A particle on a graph of seven sites and ten bonds with two leads

A particle hops with amplitude −1 along the bonds 1–2, 2–3, 2–4, 2–5, 3–6, 4–6, 4–7, 5–6, 5–7, 6–7, and along semi-infinite chains: one at site 2 and one at site 7. The graph's sites have energies ε, and the chains' sites 0. Is the bottom of the spectrum, E₀, a bound state below the band edge −2?
  (a) ε = (0, 1, 0, 0, 0, 1, 0)
  (b) ε = (1, 0, 0, −1, 0, 0, −1)
  (c) ε = (0, 1, 1, 0, 0, 0, 0)
  (d) ε = (3, 0, 1, 2, 2, 2, 0)

Bounds are rounded outwards (lower ones down, upper ones up). Percentages come from the rounded numbers as printed.

(a) No hopping is positive, so for any positive ψ, H minus the ratios Hψ/ψ is a sum of squares. The least ratio is therefore a lower bound, even if ψ is not normalizable. Let ψ change by a factor x with each step out along a chain, where the ratio is then −x − 1/x. With x = 2/5 and ψ = (7, 19, 14, 23, 23, 22, 27), Hψ on the graph is
  −19, 19 − 7 − 14 − 23 − 23 − 38/5 = −278/5, −19 − 22 = −41, −19 − 22 − 27 = −68, −19 − 22 − 27 = −68, 22 − 14 − 23 − 23 − 27 = −65, −23 − 23 − 22 − 54/5 = −394/5
The least ratio is −68/23 there and −29/10 outside, so E₀ ≥ −68/23 ≥ −2.9566.

For an upper bound, take x = 2/5 and ψ = (1, 4, 3, 5, 5, 5, 6). A chain at site i has the amplitudes ψᵢx, ψᵢx², …, which add ψᵢ²x²/(1 − x²) to the squared norm and −2ψᵢ²x/(1 − x²) to the energy. Over the chains Σψᵢ² = 52, so ⟨H⟩ = [−2(4 + 12 + 20 + 20 + 15 + 25 + 30 + 25 + 30 + 30) + 16 + 25 − 52·(20/21)]/[137 + 52·(4/21)] = −9041/3085 ≤ −2.9306. As that is below −2, the particle binds.

Hence −2.9566 ≤ E₀ ≤ −2.9306, a gap of 2.8% of the trial state's binding energy (2.9306 − 2 = 0.9306). Numerically (uncertified) E₀ ≈ −2.9347, so the lower bound has 84% of the slack.

(b) With x = 1/3 and ψ = (5, 19, 12, 27, 20, 24, 30), Hψ is
  5 − 19 = −14, −5 − 12 − 27 − 20 − 19/3 = −211/3, −19 − 24 = −43, −27 − 19 − 24 − 30 = −100, −19 − 24 − 30 = −73, −12 − 27 − 20 − 30 = −89, −30 − 27 − 20 − 24 − 10 = −111
The least ratio is −89/24 there and −10/3 outside, so E₀ ≥ −89/24 ≥ −3.7084.

For an upper bound, take x = 1/3 and ψ = (1, 5, 3, 7, 5, 6, 8). Over the chains Σψᵢ² = 89, so ⟨H⟩ = [−2(5 + 15 + 35 + 25 + 18 + 42 + 56 + 30 + 40 + 48) + 1 − 49 − 64 − 89·(3/4)]/[209 + 89·(1/8)] = −6454/1761 ≤ −3.6649. As that is below −2, the particle binds.

Hence −3.7084 ≤ E₀ ≤ −3.6649, a gap of 2.6% of the trial state's binding energy (3.6649 − 2 = 1.6649). Numerically E₀ ≈ −3.6705, so the lower bound has 87% of the slack.

(c) With x = 2/5 and ψ = (6, 17, 11, 23, 23, 27, 27), Hψ is
  −17, 17 − 6 − 11 − 23 − 23 − 34/5 = −264/5, 11 − 17 − 27 = −33, −17 − 27 − 27 = −71, −17 − 27 − 27 = −71, −11 − 23 − 23 − 27 = −84, −23 − 23 − 27 − 54/5 = −419/5
The least ratio is −28/9 there and −29/10 outside, so E₀ ≥ −28/9 ≥ −3.1112.

For an upper bound, take x = 1/3 and ψ = (1, 3, 2, 4, 4, 5, 5). Over the chains Σψᵢ² = 34, so ⟨H⟩ = [−2(3 + 6 + 12 + 12 + 10 + 20 + 20 + 20 + 20 + 25) + 9 + 4 − 34·(3/4)]/[96 + 34·(1/8)] = −1234/401 ≤ −3.0773. As that is below −2, the particle binds.

Hence −3.1112 ≤ E₀ ≤ −3.0773, a gap of 3.1% of the trial state's binding energy (3.0773 − 2 = 1.0773). Numerically E₀ ≈ −3.0818, so the lower bound has 87% of the slack.

(d) With x = 6/11 and ψ = (6, 29, 14, 17, 17, 18, 28), Hψ is
  18 − 29 = −11, −6 − 14 − 17 − 17 − 174/11 = −768/11, 14 − 29 − 18 = −33, 34 − 29 − 18 − 28 = −41, 34 − 29 − 18 − 28 = −41, 36 − 14 − 17 − 17 − 28 = −40, −17 − 17 − 18 − 168/11 = −740/11
The least ratio is −41/17 there and −157/66 outside, so E₀ ≥ −41/17 ≥ −2.4118.

For an upper bound, take x = 1/2 and ψ = (1, 5, 2, 3, 3, 3, 5). Over the chains Σψᵢ² = 50, so ⟨H⟩ = [−2(5 + 10 + 15 + 15 + 6 + 9 + 15 + 9 + 15 + 15) + 3 + 4 + 18 + 18 + 18 − 50·(4/3)]/[82 + 50·(1/3)] = −701/296 ≤ −2.3682. As that is below −2, the particle binds.

Hence −2.4118 ≤ E₀ ≤ −2.3682, a gap of 12% of the trial state's binding energy (2.3682 − 2 = 0.3682). Numerically E₀ ≈ −2.3763, so the lower bound has 81% of the slack.